A one-dimensional cluster A₃B with contact forces

The real line holds three bosons A of mass 2 and one particle B of mass 1. H = Σpᵢ²/2mᵢ + Σgᵢⱼδ(xᵢ − xⱼ) over six pairs (ħ = 1), where g(AA) = −2 and g(AB) = −1. Is A₃B stable, and where is the bottom E of its spectrum?

Decimal bounds, including those on the margin of stability, are rounded outwards (lower ones down, upper ones up). Percentages come from the printed bounds.

A pair of reduced mass μ has the cusp exp(−κ|x|), with κ = −μg: κ(AA) = 2 × 1 = 2 and κ(AB) = 1 × 2/3 = 2/3. So A₂ is bound at −½ × 2 × 2 = −2 and AB is bound at −½ × 2/3 × 1 = −1/3.

Hall–Post: the internal kinetic energy is the sum of the pairs' relative ones with weights (mᵢ + mⱼ)/7, and each weight divides that pair's energy. That gives E ≥ −3 × 2/(4/7) − 3 × (1/3)/(3/7) = −77/6 ≥ −12.8334.

Barta: E is at least the least Hψ/ψ of any positive ψ. The product ψ of the six cusps cancels every δ, and decays in each gap at the rate a = Σκ of the pairs spanning it. With vᵢ = −∂ᵢ ln ψ/mᵢ, the two orderings up to reflection have
ordering | a | v | Hψ/ψ = −Σ½mv² | probability
AAAB | 14/3, 16/3, 2 | −7/3, −1/3, 5/3, 2 | −49/9 − 1/9 − 25/9 − 2 = −31/3 | 7/10
AABA | 14/3, 16/3, 14/3 | −7/3, −1/3, 2/3, 7/3 | −49/9 − 1/9 − 2/9 − 49/9 = −101/9 | 3/10
The least value, in AABA, proves E ≥ −101/9 ≥ −11.2223. The probabilities go as 1/Πa, and averaging gives E ≤ −53/5 = −10.6000.

The v need not be a gradient. Squaring ∂ᵢ + mᵢvᵢ proves E ≥ −max Σ½mv² whenever the separation speeds of two neighbours, before and after their exchange, add up to at least −2g: 4 for AA and 2 for AB. The optimum rounds to this, with v reversed and negated in mirror images.
ordering | v | Σ½mv²
AAAB | −2.35, −0.35, 1.65, 2.12 | 10.6147
AABA | −2.29, −0.29, 0.71, 2.24 | 10.59785
In AAAB, for instance, AA has 2 × 2 = 4 and AB has 0.47 + 1.53 = 2 with AABA. Hence E ≥ −10.6147.

For an upper bound, let the rate in a gap depend freely on the two groups that it separates: a = 4.6 for A–A₂B, 2.1 for B–A₃ and 5.3 for A₂–AB.
ordering | probability | v | Σ½mv² | contacts Σga
AAAB | 0.6866 | −2.3, −0.35, 1.6, 2.1 | 10.18 | −9.2 − 10.6 − 2.1 = −21.9
AABA | 0.3134 | −2.3, −0.35, 0.7, 2.3 | 10.95 | −9.2 − 5.3 − 4.6 = −19.1
The unrounded entries give E ≤ −10.6035, and sums of 3, 8 and 24 such functions, with identical particles told apart and then symmetrized, give −10.6052, −10.6060 and −10.6063 (0.46 s).

Against E ≤ −10.6063, relative gaps are 21% for Hall–Post, 5.8% for Barta and 0.028% for the unrounded v, whose bound is −10.6093 (7 ms). Uncertified, the optimum's multipliers (and the trial state) give probability 0.679 (0.686) to AAAB and 0.321 (0.314) to AABA, while ⟨δ⟩ is 2.78 (2.78) for AA and 1.51 (1.51) for AB.

The same bound on the fragments gives thresholds of −8 for B + A₃, at least −3.2034 for A + A₂B and −7/3 for A₂ + AB. So A₃B is stable, by at least 2.6063 and at most 2.6093, against B + A₃.